A ring of 15 squares around 1/3 of a flux quantum

· · · A · ·
B C D E · ·
F G ○ H I ·
J K L M N O

A flux f = 1/3 threads the hole ○, and the lettered unit squares are field-free, with Neumann walls. Bound the lowest eigenvalue λ₁ of the continuum magnetic Laplacian.

Bounds, including those on the difference between two levels, are rounded outwards (lower ones down, upper ones up). Gaps and that difference come from the printed bounds.

For an upper bound, let ψ have constant modulus, and let its phase change only across the strips from the hole to the outside: D and L of length 1; FG and HI of length 2. They add like resistors, to Σ1/length = 3, so λ₁ ≤ (2π/3)²/(15×3) ≤ 0.0975.

From below, split ψ into its means on the squares and a remainder, which costs at least π². That gives 1/λ₁ ≤ 1/a + 1/π², where a is the lowest level of the squares' graph Laplacian, with the phase 2π/3 on KL. Less 0.0398, that matrix has these Gaussian pivots:

square | neighbours | diagonal | pivot
A | E | 0.9602 | 0.960
B | C F | 1.9602 | 1.960
C | B D G | 2.9602 | 2.450
D | C E | 1.9602 | 1.552
E | A D H | 2.9602 | 1.274
F | B G J | 2.9602 | 2.302
G | C F K | 2.9602 | 1.667
H | E I M | 2.9602 | 2.128
I | H N | 1.9602 | 1.490
J | F K | 1.9602 | 1.326
K | G J L | 2.9602 | 0.971
L | K M | 1.9602 | 0.930
M | H L N | 2.9602 | 1.392
N | I M O | 2.9602 | 1.043
O | N | 0.9602 | 0.0010

All 15 are positive, so a > 0.0398 and λ₁ ≥ 0.0396. On Crouzeix–Raviart triangles of diameter h:

h | edges | Liu's bound | linear Ritz | gap/Ritz | time
1 | 102 | 0.0443 | 0.0580 | 24% | 10 ms
1/2 | 384 | 0.0477 | 0.0533 | 11% | 20 ms
1/4 | 1488 | 0.0492 | 0.0515 | 4.5% | 50 ms
1/8 | 5856 | 0.04990 | 0.05078 | 1.7% | 0.2 s

Given Liu's bound on a higher level, Lehmann–Goerisch with quartic elements encloses two.

f | graph bound | given | λ₁ | λ₂ | strips' bound
1/16 | 0.00143 | λ₃ ≥ 0.493 | 0.001840 to 0.001841 | 0.2587 to 0.2588 | π²/2880 ≤ 0.00343
1/8 | 0.00576 | λ₃ ≥ 0.498 | 0.007330 to 0.007331 | 0.2471 to 0.2472 | π²/720 ≤ 0.0138
1/4 | 0.0226 | λ₃ ≥ 0.511 | 0.02883 to 0.02884 | 0.2077 to 0.2078 | π²/180 ≤ 0.0549
1/3 | 0.0396 | λ₃ ≥ 0.519 | 0.05033 to 0.05034 | 0.1750 to 0.1751 | 4π²/405 ≤ 0.0975
3/8 | 0.0496 | λ₃ ≥ 0.522 | 0.06296 to 0.06298 | 0.1580 to 0.1581 | π²/80 ≤ 0.124
7/16 | 0.0661 | λ₃ ≥ 0.526 | 0.08384 to 0.08385 | 0.1328 to 0.1329 | 49π²/2880 ≤ 0.168
1/2 | 0.0802 | λ₃ ≥ 0.527 | 0.10257 to 0.10258 | 0.11255 to 0.11257 | π²/45 ≤ 0.220

At f = 1/2 they avoid crossing by 0.0099 to 0.0100, and the lower quartic state has these probabilities, in percent and uncertified:

   ·    ·    ·  8.6    ·    ·
<0.1  0.3  3.2  8.3    ·    ·
 0.3  0.3    ○ 10.9 14.3    ·
 0.8  1.7  5.6 11.2 15.7 18.8